The order of the low levels of two electrons on four charges 5/4 (line, R = 1.5 bohr)

Two electrons move in the continuum around fixed point charges: X(1), X(2), X(3) and X(4) lie on a line in that order, with spacing R, where R = 1.5. In atomic units Ĥ = h₁ + h₂ + 1/r₁₂, with h = −∇²/2 − (5/4)/r_X(1) − (5/4)/r_X(2) − (5/4)/r_X(3) − (5/4)/r_X(4). Energies omit the Coulomb energy among the centres, 3·(25/16)/1.5 + 2·(25/16)/3 + (25/16)/4.5 ≈ 4.514. The point group is D∞h, of whose rotations about the z axis only multiples of 45° are used to sort the states. Levels are numbered 1¹Σg⁺, 2¹Σg⁺, … in each sector. How much of their order can be proved?

Bounds are rounded outwards (lower ones down, upper ones up). Gaps come from the printed numbers.

The states of h below −0.603 are counted by the eigenvalues above 1 of its Birman–Schwinger kernel. Expanding that in 1540 Sturmians, with a bound on the rest, shows that eigenvalue number 28 is at most 0.99, so there are only 27: 5×σg + 4×σu + 3×πu + 2×πg + 2×δg + δu + φu. Gaussian orbitals |i⟩ approximate those, and πu + σu + σg + πg more allow for correlation. Bounds on their residuals prove h ≥ Σ eᵢ|i⟩⟨i| − 0.603(1 − P), where P projects on all 33. These are the main ones used below, with their radius about the centre of charge, their mean inverse distance from each kind of centre (which shows where they sit) and their e:

orbital | √⟨r²⟩ | ⟨1/r_X(1)⟩ | ⟨1/r_X(2)⟩ | e
1σg | 1.31 | 0.52 | 1.08 | −2.9876
1σu | 1.89 | 0.71 | 0.81 | −2.5226
2σg | 2.34 | 0.80 | 0.59 | −1.9898
1πu | 2.10 | 0.39 | 0.57 | −1.6146
2σu | 2.5 | 0.64 | 0.74 | −1.5083
3σg | 2.8 | 0.35 | 0.46 | −1.2826
1πg | 2.8 | 0.41 | 0.44 | −1.2413

Without repulsion a configuration has its bare energy, the sum of its e. A state with an electron outside P is only known to lie above −2.9876 − 0.603 = −3.5906, a ceiling on every bound from these orbitals. Bazley's projection restores part of the repulsion: by Cauchy–Schwarz, 1/r₁₂ is at least the operator that is (Q r₁₂ Q)⁻¹ on a set Q of configurations and 0 elsewhere, so that replacement lowers every level. Here Q holds all 1089 products, and the true Ĥ in the same space gives upper bounds (34 s). Each gap is relative to the level's distance below the one-electron ion at −2.986.

level | leading configuration (uncertified) | its bare energy | lower | upper | gap
1¹Σg⁺ | (1σg)² 89% | −2.9876 − 2.9876 = −5.9752 | −5.314 | −5.283 | 1.3%
1³Σu⁺ | 1σg 1σu 97% | −2.9876 − 2.5226 = −5.5102 | −5.091 | −5.080 | 0.53%
1¹Σu⁺ | 1σg 1σu 90% | −2.9876 − 2.5226 = −5.5102 | −4.828 | −4.785 | 2.4%
2¹Σg⁺ | (1σu)² 56% | −2.5226 − 2.5226 = −5.0452 | −4.570 | −4.529 | 2.7%
1³Σg⁺ | 1σg 2σg 98% | −2.9876 − 1.9898 = −4.9774 | −4.561 | −4.541 | 1.3%
3¹Σg⁺ | 1σg 2σg 60% | −2.9876 − 1.9898 = −4.9774 | −4.368 | −4.279 | 6.9%
1³Πu | 1σg 1πu 96% | −2.9876 − 1.6146 = −4.6022 | −4.160 | −4.149 | 0.95%
2³Σu⁺ | 1σu 2σg 84% | −2.5226 − 1.9898 = −4.5124 | −4.159 | −4.134 | 2.2%
1¹Πu | 1σg 1πu 91% | −2.9876 − 1.6146 = −4.6022 | −4.099 | −4.076 | 2.1%
2¹Σu⁺ | 1σu 2σg 43% | −2.5226 − 1.9898 = −4.5124 | −4.073 | −4.009 | 6.3%
3³Σu⁺ | 1σg 2σu 83% | −2.9876 − 1.5083 = −4.4959 | −4.046 | −4.017 | 2.8%
2³Σg⁺ | 1σg 3σg 95% | −2.9876 − 1.2826 = −4.2702 | −3.911 | −3.902 | 0.98%
4¹Σg⁺ | 1σg 3σg 88% | −2.9876 − 1.2826 = −4.2702 | −3.893 | −3.876 | 1.9%
1¹Πg | 1σg 1πg 76% | −2.9876 − 1.2413 = −4.2289 | −3.883 | −3.873 | 1.1%
1³Πg | 1σg 1πg 87% | −2.9876 − 1.2413 = −4.2289 | −3.871 | −3.859 | 1.4%
3¹Σu⁺ | 1σu 2σg 31% | −2.5226 − 1.9898 = −4.5124 | −3.828 | −3.769 | 7.5%
2³Πg | 1σu 1πu 87% | −2.5226 − 1.6146 = −4.1372 | −3.716 | −3.704 | 1.7%

The same calculation puts every other level at −3.688 or above, so exactly 7·1 + 2·2 + 5·3 + 3·6 = 44 states lie lower, counting each level's spin and spatial degeneracy. The proved order is 1¹Σg⁺ < 1³Σu⁺ < 1¹Σu⁺ < {2¹Σg⁺, 1³Σg⁺} < 3¹Σg⁺ < {1³Πu, 2³Σu⁺} < 1¹Πu < {2¹Σu⁺, 3³Σu⁺} < 2³Σg⁺ < {4¹Σg⁺, 1¹Πg} < 1³Πg < 3¹Σu⁺ < 2³Πg, with overlapping enclosures in braces. Repulsion puts 2³Σu⁺ below 1¹Πu, although 1σu 2σg starts 0.0898 above 1σg 1πu.

Separate Temple–Lehmann bounds with correlated Gaussians narrow 1¹Σg⁺ to [−5.28852270, −5.28851389], 1³Σu⁺ to [−5.08170275, −5.08169598] and 1¹Σu⁺ to [−4.7925888, −4.7925678].

Where one configuration makes up at least half of both a triplet and a singlet of the same symmetry, the best of these enclosures test Hund's rule. The means are those of the pure configuration in each spin:

configuration | levels | ⟨r₁₂⟩ | ⟨1/r₁₂⟩ | singlet − triplet | lower level
1σg 1σu | 1³Σu⁺, 1¹Σu⁺ | 2.56, 1.61 | 0.451, 0.839 | [0.28910718, 0.28913495] | triplet
1σg 2σg | 1³Σg⁺, 3¹Σg⁺ | 2.54, 2.36 | 0.454, 0.634 | [0.173, 0.282] | triplet
1σg 1πu | 1³Πu, 1¹Πu | 2.43, 2.15 | 0.481, 0.601 | [0.050, 0.084] | triplet
1σg 3σg | 2³Σg⁺, 4¹Σg⁺ | 2.95, 2.91 | 0.390, 0.441 | [0.009, 0.035] | triplet
1σg 1πg | 1³Πg, 1¹Πg | 2.88, 2.85 | 0.408, 0.444 | [−0.024, −0.002] | singlet